Which solvable potential comes closest to a sum of two powers?

In the continuum in three dimensions, H = −∇² + V(r) (ħ = 1, mass ½), with V(r) = r² − 1/√r. With n radial nodes, bound the levels (n = 2, ℓ = 1), (n = 0, ℓ = 4), (n = 3, ℓ = 0) and (n = 0, ℓ = 6) by pointwise comparison with solvable potentials. Errors, in brackets, are relative to the kinetic energy.

Bounds are rounded outwards (lower ones down, upper ones up). Errors and the gap come from the printed numbers.

Let U be V plus the centrifugal term. If U − W ≥ c everywhere, min–max puts each level above c plus W's level, and U − W ≤ c puts it below. Each c is proved in interval arithmetic, for rounded parameters. Only some of the forms tried are listed. On each side the last is the best, leaving aside any that barely improves on a simpler one. Errors are measured from the middle of the node count's interval.

For n = 2, ℓ = 1, U = r² − 1/√r + 2/r², and a validated node count gives 12.2539 < E < 12.2540, with a kinetic energy near 6.59.
- The pseudoharmonic form, W = s(s − 1)/r² + b²r², has the level b(4n + 2s + 1). With s = 1.89 and b = 1: W = 1.6821/r² + r² and U − W ≥ −0.693, tightest at r ≈ 1.2. Adding 1·12.78 ≈ 12.780 gives E ≥ 12.08 (2.6%).
- The Pöschl–Teller form, W = α²s(s − 1)/sinh²(αr) − α²b(b + 1) sech²(αr), has the level −α²(b − s − 2n)² if b > s + 2n. With α = 0.062, s = 1.95 and b = 268: W = 0.00712101/sinh²(0.062r) − 277.121648 sech²(0.062r) and U − W ≥ 276.191, tightest at r ≈ 3.1. Adding −(0.062·262.05)² ≈ −263.9683 gives E ≥ 12.222 (0.48%).
- Oscillator, with s = 2 and b = 1.01: W = 2/r² + 1.0201r² and U − W ≤ −0.755, tightest at r ≈ 2.7. Adding 1.01·13 ≈ 13.130 gives E ≤ 12.38 (1.9%).
- From above, the search found no gain from moving s away from 2 in the oscillator form.
The gap is 2.4%. This is how far the two best curves lie from U:
r | 0.46 | 0.84 | 2.7 | 3.3 | 3.9
probability inside r | 2% | 15% | 50% | 83% | 98%
Pöschl–Teller, below | 0.142 | 0.006 | 0.012 | 0.002 | 0.055
oscillator, above | 0.724 | 0.350 | 0.0001 | 0.014 | 0.057

For n = 0, ℓ = 4, U = r² − 1/√r + 20/r², and a validated node count gives 10.32590 < E < 10.32591, with a kinetic energy near 5.59.
- Pseudoharmonic, with s = 4.91 and b = 1: W = 19.1981/r² + r² and U − W ≥ −0.5086, tightest at r ≈ 2.2. Adding 1·10.82 ≈ 10.8200 gives E ≥ 10.311 (0.27%).
- Pöschl–Teller, with α = 0.038, s = 4.96 and b = 702: W = 0.0283624704/sinh²(0.038r) − 712.622664 sech²(0.038r) and U − W ≥ 711.91293, tightest at r ≈ 2.9. Adding −(0.038·697.04)² ≈ −701.58872 gives E ≥ 10.3242 (0.031%).
- Oscillator, with s = 5 and b = 1.02: W = 20/r² + 1.0404r² and U − W ≤ −0.8681, tightest at r ≈ 2.1. Adding 1.02·11 ≈ 11.2200 gives E ≤ 10.352 (0.47%).

For n = 3, ℓ = 0, U = r² − 1/√r, and a validated node count gives 14.225 < E < 14.226, with a kinetic energy near 7.60.
- Pseudoharmonic, with s = 0.86 and b = 1: W = −0.1204/r² + r² and U − W ≥ −0.957, tightest at r ≈ 0.62. Adding 1·14.72 ≈ 14.720 gives E ≥ 13.76 (6.1%).
- Pöschl–Teller, with α = 0.081, s = 0.93 and b = 160: W = −0.0004271211/sinh²(0.081r) − 169.01136 sech²(0.081r) and U − W ≥ 167.818, tightest at r ≈ 0.42 and 3.2. Adding −(0.081·153.07)² ≈ −153.727 gives E ≥ 14.09 (1.8%).
- Oscillator, with s = 1 and b = 1.01: W = 1.0201r² and U − W ≤ −0.755, tightest at r ≈ 2.7. Adding 1.01·15 ≈ 15.150 gives E ≤ 14.40 (2.3%).

For n = 0, ℓ = 6, U = r² − 1/√r + 42/r², and a validated node count gives 14.38172 < E < 14.38173, with a kinetic energy near 7.58.
- Pseudoharmonic, with s = 6.92 and b = 1: W = 40.9664/r² + r² and U − W ≥ −0.4673, tightest at r ≈ 2.6. Adding 1·14.84 ≈ 14.84000 gives E ≥ 14.3727 (0.12%).
- Pöschl–Teller, with α = 0.026, s = 6.96 and b = 1492: W = 0.0280415616/sinh²(0.026r) − 1505.827856 sech²(0.026r) and U − W ≥ 1505.19298, tightest at r ≈ 3.1. Adding −(0.026·1485.04)² ≈ −1490.81241 gives E ≥ 14.3805 (0.016%).
- Oscillator, with s = 7 and b = 1.01: W = 42/r² + 1.0201r² and U − W ≤ −0.755, tightest at r ≈ 2.7. Adding 1.01·15 ≈ 15.1500 gives E ≤ 14.395 (0.18%).

By these comparisons, the step from (n = 0, ℓ = 4) up to (n = 2, ℓ = 1) is between 1.87 and 2.06, which proves their order.